Bounds on ground-state correlations in the spinless t–V model on the trimerized chain at n = 1/3

Spinless fermions move on an infinite one-dimensional lattice with sites A, B and C in each cell. Each cell's bonds, with the far end's cell offset in brackets, are of two types:
  α (in trimers): A–B, B–C, with t = 1, V = 2
  β (between trimers): C–A(1), with t = 0.8, V = 1.6
Each site has two bonds.

  H = Σ_bonds [−t T_ij + V n_i n_j],

with T_ij = c†_i c_j + h.c. and n_i = c†_i c_i. There are n = 1/3 fermions per site, or 1 per cell, and e is the ground-state energy per site. What can be proved about ⟨n(C0) n(A1)⟩ and ⟨T(A0,B0)⟩ and about other local means, in any ground state averaged over the translations and point symmetries of H? Sites are named by position, so B1 is site B of cell 1.

Bounds and proved ranges are rounded outwards (lower ends down, upper ends up), and a tiny safety margin can shift even round values. Percentages and ratios come from the printed numbers.

The state's expectation values (moments) have the given density, and obey four more kinds of constraint. Minimizing and maximizing a mean over all symmetric moments that do so is a semidefinite program, whose dual certifies the range.

Positivity: ⟨O†O⟩ ≥ 0 for every O on one bond, and for all linear combinations of the following. Operators are taken from windows: those of radius 0 to 7, counted in bonds, around the sites A0 B0 C0 A1 B1 C1 hold 6, 8, 10, 12, 14, 16, 18 and 20 sites. The largest supplies c_i. That of radius 6 supplies n_i; c†_i c_j; c_i c_j; ñ_i c_j. Here a pair i, j is a bond; ñ_i = n_i − ½. Adjoints are included. Positivity is also imposed for all O on the sites A0 B0 C0 A1 B1 C1. These involve 585 moments and give e ≥ −0.48618.

Energy: a ground state lies below every trial state. Uncorrelated sites, filled at random, have energy 28/135. A Hartree–Fock state with about equal densities on equivalent sites gives e ≤ −0.47128. A matrix-product state of bond dimension 16 gives e ≤ −0.48173. So the moments' energy is held below −0.48173.

Stationarity: ⟨[H, O]⟩ = 0 for every number-conserving O. A search among O of low degree gave 22 independent equations with no new moments, raising the bound to −0.48601. An example follows.
O = c†_i c_j − h.c., with i = B1, j = A1, gives after merging equivalent terms
  −2⟨n(A1)⟩ + 2⟨n(B1)⟩ − ⟨T(A1,C1)⟩ + 0.8⟨T(C0,B1)⟩ + 2⟨n(A1) T(B1,C1)⟩ − 1.6⟨n(C0) T(A1,B1)⟩ = 0.
From the best trial state's unrounded means these terms are about −0.532, 0.935, −0.401, 0.128, 0.058 and −0.188, which cancel to three decimals. Without stationarity, the moments found at the lowest and highest ⟨n(C0) n(A1)⟩ make it 0.16 and −0.17.

Stability: the state is a ground state of H − μN for some chemical potential μ, so ⟨O†[H − μN, O]⟩ ≥ 0. This is imposed for linear combinations of one-site operators from the window of radius 6. Since μ is unknown, they have to conserve N. For Hermitian O it is the sum rule ⟨[O, [H, O]]⟩ ≥ 0:
  O = n(C0) gives ⟨T(B0,C0)⟩ + 0.8⟨T(C0,A1)⟩ ≥ 0.

The table has the proved ranges as constraints are added, and then as some are weakened again.
constraints | ⟨n(C0) n(A1)⟩ | ⟨T(A0,B0)⟩ | seconds
single bonds and energy | 0.0000 to 0.1327 | 0.348 to 0.708 | <0.1
positivity and energy | 0.0084 to 0.0414 | 0.565 to 0.674 | 2
+ stationarity | 0.0194 to 0.0306 | 0.588 to 0.659 | 2
+ stability | 0.0194 to 0.0306 | 0.588 to 0.659 | 2
all four, with the mean-field ceiling −0.47128 | 0.0143 to 0.0389 | 0.528 to 0.670 | 2
no energy ceiling | 0.0000 to 0.3908 | −0.001 to 0.670 | 2
no energy ceiling and no stability | 0.0000 to 0.3945 | −0.583 to 0.670 | 2
For ⟨n(C0) n(A1)⟩, stationarity narrows the range by 66%. With no ceiling it is 35 times as wide. For ⟨T(A0,B0)⟩, stationarity narrows the range by 35%. With no ceiling it is 9.5 times as wide, and there stability cuts 46% of the range.

With all constraints, the proved ranges are these, beside uncertified values.
mean | bonds apart | proved range | best trial state | mean field
⟨n(B0)⟩ | 0 | 0.390 to 0.484 | 0.468 | 0.502
⟨n(A0)⟩ | 0 | 0.258 to 0.305 | 0.266 | 0.249
⟨T(A0,B0)⟩ | 1 | 0.588 to 0.659 | 0.648 | 0.674
⟨T(C0,A1)⟩ | 1 | 0.250 to 0.433 | 0.284 | 0.236
⟨T(B0,A1)⟩ | 2 | 0.136 to 0.230 | 0.160 | 0.141
⟨T(A0,C0)⟩ | 2 | 0.315 to 0.417 | 0.401 | 0.425
⟨n(C0) n(A1)⟩ | 1 | 0.0194 to 0.0306 | 0.0278 | 0.0482
⟨n(A0) n(B0)⟩ | 1 | 0.0066 to 0.0124 | 0.0085 | 0.0115
⟨n(B0) n(A1)⟩ | 2 | 0.105 to 0.133 | 0.127 | 0.120
⟨n(A0) n(C0)⟩ | 2 | 0.022 to 0.073 | 0.032 | 0.017

The ranges prove, for instance, ⟨n(B0)⟩ > ⟨n(A0)⟩, ⟨T(A0,B0)⟩ > ⟨T(C0,A1)⟩, ⟨T(A0,C0)⟩ > ⟨T(B0,A1)⟩ and ⟨n(C0) n(A1)⟩ > ⟨n(A0) n(B0)⟩. They exclude the mean-field value of 7 of these means. The energy itself is known to 0.62% of the 0.68914 gained over the uncorrelated sites: −0.48601 ≤ e ≤ −0.48173.